Error bounds on the dipole moment μ_z of nitrogen trifluoride

Nitrogen trifluoride, NF₃, has three equal bonds from N, spaced evenly about the z axis at the polar angle ∠FNz, one of them in the yz plane. It has N–F = 1.37 Å and ∠FNz = 64°. Ĥ is the Coulomb Hamiltonian of 14 electrons (20 more are frozen) in 10 orbitals: 5a₁² 4e⁴ 5e⁴ 1a₂² 6a₁² of Hartree–Fock (RHF) in cc-pVDZ, and the 3 virtual combinations closest to the STO-3G space. Its rounded integrals define a finite-basis problem, not the continuum one. Energies are in mEh, with totals counted from E(RHF) = −352.552 Eh. The Fock levels are 5a₁ −844 (69% on F), 4e −738 (98% on F), 5e −680 (98% on F), 1a₂ −679 (100% on F), 6a₁ −555 (52% on N), 6e 307 (62% on N) and 7a₁ 320 (52% on F). Percentages are uncertified weights of orbitals on sets of like atoms and, below, of vectors in excitations i → a of the RHF determinant (only the largest are listed).

ψ is the lowest of 2510 ¹A′ states (in Cs), and A is the dipole moment μ_z, Σqz over all charges q, about the centre of nuclear charge (in D). Operators are projected on these states. Enclose ⟨A⟩ in ψ from the means E, a and standard deviations σ, Δ of Ĥ, A in trial states φ: the normalized Møller–Plesset wavefunctions through a given order. A sharp floor under the second level may be used. Bounds are rounded outwards. Widths are taken from the printed bounds; other table entries, intermediate steps and diagnostics use unrounded values.

As an exception, ratios quoted in the text come from the printed numbers. Bounds on sin θ and the margin after ± are rounded up, and the worst-case cos θ down.

The one-electron matrix of A has the rounded eigenvalues −0.66 (×2), −0.58 (×2), −0.46 (×2), −0.04, 1.61 (×2), 3.06, and the frozen electrons add 0.09. Filling the unrounded ones from either end with 7 pairs gives A₋ = −6.8 ≤ A ≤ A₊ = 9.6. Shell by shell, RHF gives 0.088 (frozen electrons) + 2×0.557 (5a₁) − 4×0.597 (4e) − 4×0.414 (5e) − 2×0.580 (1a₂) + 2×1.782 (6a₁) ≈ −0.4. The determinant's Δ² = 2×0.508² (6a₁ → 7a₁) + 2×0.498² (5a₁ → 7a₁) + 4×0.340² (4e → 6e) + 4×0.313² (5e → 6e) ≈ 1.37², and its σ² = 221² is 12% 6a₁² → 6e², 9.9% 5e² → 7a₁² and 7.9% 5e 6a₁ → 6e 7a₁. The second ¹A′ level (70% 6a₁ → 6e), rounded down, is β = 352. A verified Cholesky factorization of Ĥ − β plus a rank-one term proves that only ψ lies below it (this step needs the whole matrix, and is not timed below).

Write ψ = φ cos θ + χ sin θ, with χ ⊥ φ. Any admixture of levels above β adds to the spread of φ's energy, so (Temple, Eckart) tan θ ≤ σ/(β − E), which for order 1 is 82.76/(352 + 31.4): at worst, sin θ = 0.212 and cos θ = 0.9772. If B ⪰ 0 has mean b in φ, Cauchy–Schwarz gives ⟨B⟩ ≥ ⟨ψ|B|φ⟩²/b ≥ (b cos θ − Δ sin θ)²/b for a positive bracket (Weinhold). Here a = −0.43 and Δ = 1.353. For B = A + 6.8 the bracket is 6.37×0.9772 − 1.353×0.212 = 5.94, so ⟨A⟩ ≥ −6.8 + 5.94²/6.37 ≈ −1.3. For B = 9.6 − A the bracket is 10.03×0.9772 − 1.353×0.212 = 9.51, so ⟨A⟩ ≤ 9.6 − 9.51²/10.03 ≈ 0.6. Without Δ, the bound a ± (A₊ − A₋) sin θ = −0.43 ± 3.47 is 3.7 times as wide.

The same steps for each trial state, with the milliseconds taken to find it, give:
φ | dimension | ms | E | σ | a | Δ | sin θ ≤ | lower | upper
RHF | 1 | <0.1 | 0.0 | 221 | −0.43 | 1.37 | 0.532 | −3.4 | 3.6
order 1 | 133 | 8 | −31.4 | 82.8 | −0.43 | 1.35 | 0.212 | −1.3 | 0.6
order 2 | 1518 | 14 | −36.2 | 39.2 | −0.46 | 1.35 | 0.101 | −0.80 | −0.09
order 3 | 2510 | 21 | −37.4 | 21.2 | −0.49 | 1.37 | 0.0544 | −0.66 | −0.31
order 4 | 2510 | 27 | −37.8 | 12.5 | −0.50 | 1.37 | 0.0320 | −0.60 | −0.40
order 6 | 2510 | 41 | −37.9 | 5.14 | −0.515 | 1.38 | 0.0132 | −0.553 | −0.476
order 8 | 2510 | 55 | −37.9 | 2.63 | −0.519 | 1.38 | 0.00675 | −0.538 | −0.499

The RHF value, −0.4341, is first excluded by order 6, and order 8 proves that correlation in this space lowers ⟨A⟩ by 0.064 to 0.104 D. ⟨A⟩ is negative, as order 2 is the first to prove. The width at order 8 is 46% of 0.0857, the distance from RHF's −0.4341 to the uncertified true −0.5198.

Diagonalization (uncertified) gives E₀ = −37.95 and ⟨A⟩ = −0.5198, and locates the slack. For some of the trial states, the table compares the bound on sin θ that an exact E₀ would allow with the true value, and then shows what the error χ is made of and how much it changes ⟨A⟩:
φ | E − E₀ | Eckart's √((E − E₀)/(β − E₀)) | true sin θ | χ | unsigned cosine of χ and (A − a)φ | linear term, sin 2θ ⟨χ, Aφ⟩ | ⟨A⟩ − a
order 1 | 6.6 | 0.14 | 0.094 | 49% doubles | 0.38 | −0.096 | −0.094
order 2 | 1.7 | 0.067 | 0.053 | 50% singles | 0.39 | −0.056 | −0.056
order 3 | 0.54 | 0.038 | 0.031 | 55% singles | 0.38 | −0.032 | −0.032
order 4 | 0.18 | 0.022 | 0.018 | 52% singles | 0.34 | −0.017 | −0.017
order 6 | 0.024 | 0.0078 | 0.0063 | 46% singles | 0.27 | −0.0047 | −0.0047

At order 2, the bound on sin θ is 1.9 times the truth: it allows for an error only 390 above E₀, while the root-mean-square excitation is 747.

With order 8's sin θ ≤ 0.00675, other observables are bounded too:
observable | range | RHF | a | Δ | lower | upper
electron repulsion, Σ1/r_ij over pairs of the 14 active electrons (in Eh) | [36.37, 43.61] | 36.5089 | 36.4931 | 0.281 | 36.4892 | 36.4972
number of promoted electrons, the total occupation of the orbitals that RHF leaves empty | [0, 6] | 0 | 0.0651 | 0.354 | 0.0603 | 0.0702